How a Zeeman field on As polarizes the rest of HAsO

HAsO lies in the yz plane, with z pointing from As to O and H on the +y side. It has As–H = 1.58 Å, As–O = 1.64 Å and ∠HAsO = 103°. Ĥ is the Coulomb Hamiltonian of 12 electrons (30 more are frozen) in 9 orbitals: 12a′² 13a′² 14a′² 15a′² 5a″² 16a′² of Hartree–Fock (RHF) in cc-pVDZ, and the 3 virtual combinations closest to the STO-3G space. Its rounded integrals define a finite-basis problem, not the continuum one. Energies are in Eh, with totals counted from E(RHF) = −2309.548 Eh. The Fock levels are 12a′ −1.277 (78% on O), 13a′ −0.768 (62% on As), 14a′ −0.557 (54% on O), 15a′ −0.504 (71% on O), 5a″ −0.455 (69% on O), 16a′ −0.390 (43% on As), 6a″ 0.080 (69% on As), 17a′ 0.327 (57% on As) and 18a′ 0.412 (62% on As). Percentages are uncertified weights of orbitals on atoms and, below, of vectors in excitations i → a of the RHF determinant (only the largest are listed).

ψ is the lowest of 1316 ¹A′ states (in Cs), with energy E₀. Let O_b be the valence spin S_z on atom b, in Löwdin-orthogonalized projections of the valence STO-3G functions. Adding −εO_a to Ĥ, where a is As, changes ⟨O_b⟩ by εR_b to first order. Bound R_b, first when b is H. Bounds are rounded outwards. Widths are taken from the printed bounds; other table entries, intermediate steps and diagnostics use unrounded values.

As an exception, the self-response's ratio to the uncoupled one comes from the printed numbers. Its range is rounded outwards.

R_b = 2⟨f|K⁻¹|g⟩, where K = Ĥ − E₀, and f and g are O_aψ and O_bψ, both triplets. An untimed diagonalization, then verified, supplies ψ and the gap in K ⪰ Δ for each symmetry in which f has a part:
symmetry | states | lowest state | Δ | f consists of | ‖f‖ | ‖g‖ | ⟨f, g⟩
³A′ | 1680 | 95% 5a″ → 6a″ | 0.154 | 35% 5a″ → 6a″ and 19% 14a′ → 17a′ | 0.6693 | 0.3867 | −0.1401

For any x and y, with residuals r = f − Kx and s = g − Ky, J = ⟨f, y⟩ + ⟨x, s⟩ is off by ⟨r|K⁻¹|s⟩. As ‖2K⁻¹ − 1/Δ‖ ≤ 1/Δ, R_b lies in 2J + (⟨r, s⟩ ± ‖r‖‖s‖)/Δ (Barnsley–Robinson). With x = y = 0 this is (−0.1401 ± 0.6693×0.3867)/0.154 ≈ [−2.60, 0.78]. Taking x = f/ω, with f's mean excitation energy ω = 0.400, and y likewise, gives −0.6701 + (−0.01847 ± 0.5103×0.1256)/0.154 ≈ [−1.21, −0.37]. Later rows make J stationary in larger spaces: the span of O_cψ over all atoms c, or excitations of the determinant. Widths are relative to the uncertified R_b = −0.746.
x and y | dimension | ms | 2J | centre shift | ± | R_b | relative width | R_a
x = y = 0 | 0 | 9 | 0 | −0.91 | 1.681 | [−2.60, 0.78] | 453% | [0.00, 5.82]
x ∝ f, y ∝ g | 1 | 16 | −0.67 | −0.12 | 0.416 | [−1.21, −0.37] | 113% | [2.23, 5.63]
span of all O_cψ | 2 | 16 | −0.67 | −0.093 | 0.421 | [−1.19, −0.34] | 114% | [2.24, 5.73]
singles | 11 | 38 | −0.549 | −0.827 | 1.844 | [−3.22, 0.47] | 495% | [2.54, 10.02]
up to doubles | 107 | 44 | −0.554 | −0.865 | 1.665 | [−3.09, 0.25] | 448% | [2.75, 9.07]
up to triples | 502 | 43 | −0.735 | −0.094 | 0.206 | [−1.04, −0.62] | 56% | [3.45, 4.16]
up to quadruples | 1147 | 110 | −0.741 | −0.044 | 0.07 | [−0.86, −0.71] | 20% | [3.48, 3.72]
up to quintuples | 1590 | 150 | −0.74569 | −0.00216 | 0.00229 | [−0.7502, −0.7455] | 0.63% | [3.5000, 3.5043]

The 2 vectors made from the correlated ψ give an interval 3.9 times narrower than the 107 excitations of the determinant.

For all atoms, beside the uncertified sum over uncoupled RHF orbitals:
b | bonds from As | ⟨f, g⟩ | uncoupled | x ∝ f, y ∝ g | span of all O_cψ | up to quintuples | first of all the trial spaces to fix the sign
As | 0 | 0.4480 | 0.867 | [2.23, 5.63] | [2.24, 5.73] | [3.5000, 3.5043] | x ∝ f, y ∝ g
O | 1 | −0.3079 | −0.610 | [−4.87, −1.51] | [−4.92, −1.52] | [−2.7551, −2.7535] | x ∝ f, y ∝ g
H | 1 | −0.1401 | −0.257 | [−1.21, −0.37] | [−1.19, −0.34] | [−0.7502, −0.7455] | x ∝ f, y ∝ g

The signs provably alternate with the number of bonds. By the best bounds on R_a, the self-response is 4.03 to 4.05 times the uncoupled one.